The kinetic energy of 1,2-oxaborine from energy bounds alone

1,2-Oxaborine, C₄H₅BO, is the planar ring O–BH–CH–CH–CH–CH, numbered 1 to 6 in that order. The ring atoms lie on a circle in the yz plane, with z pointing from its centre to O1 and numbers increasing from +z towards +y, and outside bonds are radial. It has O1–B2 = 1.39, B2–C3 = 1.53, C3–C4 = 1.38, C4–C5 = 1.43, C5–C6 = 1.37, C6–O1 = 1.33, B–H = 1.19 and C–H = 1.09 Å. Ĥ is the Coulomb Hamiltonian of 6 π electrons (36 more are frozen) in 6 orbitals: π₁² π₂² π₃² of Hartree–Fock (RHF) in cc-pVDZ, and the 3 virtual π combinations closest to the STO-3G space. Its rounded integrals define a finite-basis problem, not the continuum one. Energies are in mEh, with totals counted from E(RHF) = −253.974 Eh. The Fock levels are π₁ −606 (66% on O1), π₂ −424 (36% on C4), π₃ −318 (32% on C3), π₄ 184 (30% on C4), π₅ 263 (41% on B2) and π₆ 430 (25% on C3). Percentages are uncertified weights of orbitals on atoms and, below, of vectors in excitations i → a of the RHF determinant (only the largest are listed).

ψ is the lowest of 175 ¹A′ states (in Cs), and A is the kinetic energy, ½Σp² over the 6 active electrons (in Eh). Operators are projected on these states. Enclose ⟨A⟩ in ψ from the concavity of the lowest energy of Ĥ + λA, using a sharp floor under the second level and these trial states, found anew at each λ in fixed orbitals: configuration interaction truncated by excitation rank. Bounds are rounded outwards. Widths are taken from the printed bounds; other table entries, intermediate steps and diagnostics use unrounded values.

As exceptions, the worked example's bounds on ⟨A⟩, its δ, each λ* and ratios quoted in the text come from the printed numbers. The Ritz bound U is rounded up, and Temple's L down.

Shell by shell, RHF gives 2×1.738 (π₁) + 2×1.162 (π₂) + 2×1.048 (π₃) ≈ 7.90. A's spectrum lies between A₋ = 6.09 and A₊ = 13.96. With ψ as a trial state, the lowest ¹A′ level of Ĥ + λ(A − 7.9) obeys E₀(λ) ≤ E₀(0) + λ(⟨A⟩ − 7.9). So ⟨A⟩ is enclosed by a Ritz bound U ≥ E₀(0) and Temple's L = E − σ²/(β − E) ≤ E₀(±λ), where E and σ are a trial state's mean energy and spread. β is the second level (at λ = 0, 59% π₃ → π₄) rounded down, and is proved by an untimed Cholesky factorization after lifting the lowest state. λ is in mEh per Eh.

CISDT (120 functions) has U = −51.60. At λ = 50, L = −54.550 − 47.529²/(258 + 54.550) ≈ −61.78, so ⟨A⟩ ≥ 7.9 + (−61.78 + 51.60)/50 ≈ 7.69. At λ = −50, L = −63.671 − 54.365²/(176 + 63.671) ≈ −76.01, so ⟨A⟩ ≤ 7.9 + (−51.60 + 76.01)/50 ≈ 8.39.
λ | E | σ | β | L | ⟨A⟩
−200 | −211.80 | 96.9 | −159 | −389.62 | ≤ 9.60
−100 | −93.55 | 61.1 | 87 | −114.25 | ≤ 8.53
−50 | −63.67 | 54.4 | 176 | −76.01 | ≤ 8.39
−20 | −54.46 | 52.1 | 207 | −64.86 | ≤ 8.57
−10 | −52.72 | 51.5 | 216 | −62.59 | ≤ 9.00
0 | −51.60 | 50.9 | 224 | −61.00 | –
10 | −51.09 | 50.3 | 232 | −60.02 | ≥ 7.05
20 | −51.15 | 49.6 | 239 | −59.64 | ≥ 7.49
50 | −54.55 | 47.5 | 258 | −61.78 | ≥ 7.69
100 | −69.62 | 43.3 | 285 | −74.91 | ≥ 7.66
200 | −127.33 | 33.6 | 317 | −129.87 | ≥ 7.50

Summed over excited states, the uncertified curvature −E₀″(0) is χ = 2×0.443²/278 (59% π₃ → π₄) + 2×0.428²/398 (33% π₃ → π₅) + 2×0.415²/481 (40% π₁ → π₄) + 2×0.383²/571 (33% π₂ → π₆) + … ≈ 0.00608. If the uncertainty δ = U − L(0) = 9.40 and χ stayed constant, ±λ would give a width of 2δ/λ + χλ, which is least, 0.68, at λ* = √(18.80/0.00608) ≈ 56. Of the actual 0.70, rounding aside, about 47% comes from the errors of L, 44% from curvature and the rest from the error of U. Upper bounds E cannot replace L: doing so at λ = ±2 would claim [7.9751, 7.9871], and miss the true 7.9897.

For each trial space, trying round λ in a range set by λ*, the excitation gap and A's spread, and with the width in units of 0.0925, the distance from RHF's 7.8972 to the uncertified true 7.9897:
trial | dimension | ms each | δ | λ* | best λ tried | lower | upper | width
RHF | 1 | <0.1 | 190 | 250 | 200, −50 | 6.3 | 13.3 | 76
CISD | 55 | 0.7 | 12 | 63 | ±50 | 7.61 | 8.51 | 9.7
CISDT | 120 | 2 | 9.4 | 56 | ±50 | 7.69 | 8.39 | 7.6
CISDTQ | 165 | 2 | 0.11 | 6.0 | ±5 | 7.951 | 8.027 | 0.82
CISDTQ5 | 174 | 2 | 0.064 | 4.6 | ±5 | 7.961 | 8.018 | 0.62

From CISDT to CISDTQ5, δ shrinks 150-fold and the width 12-fold. The RHF value, 7.8972, is first excluded by CISDTQ, and CISDTQ5 proves that correlation in this space raises ⟨A⟩ by 0.063 to 0.121 Eh. Of the uncertified shift, 0.092, changes of occupation (chiefly π₂ −0.049, π₃ −0.075, π₄ +0.069, π₅ +0.043 and π₆ +0.029) supply 0.117. The other −0.025 is off-diagonal, A_pq times the density matrix, with its largest terms from π₁–π₄ (2×0.562×(−0.0254) ≈ −0.029), π₃–π₄ (2×0.219×0.0375 ≈ 0.016) and π₁–π₆ (2×0.446×(−0.0144) ≈ −0.013).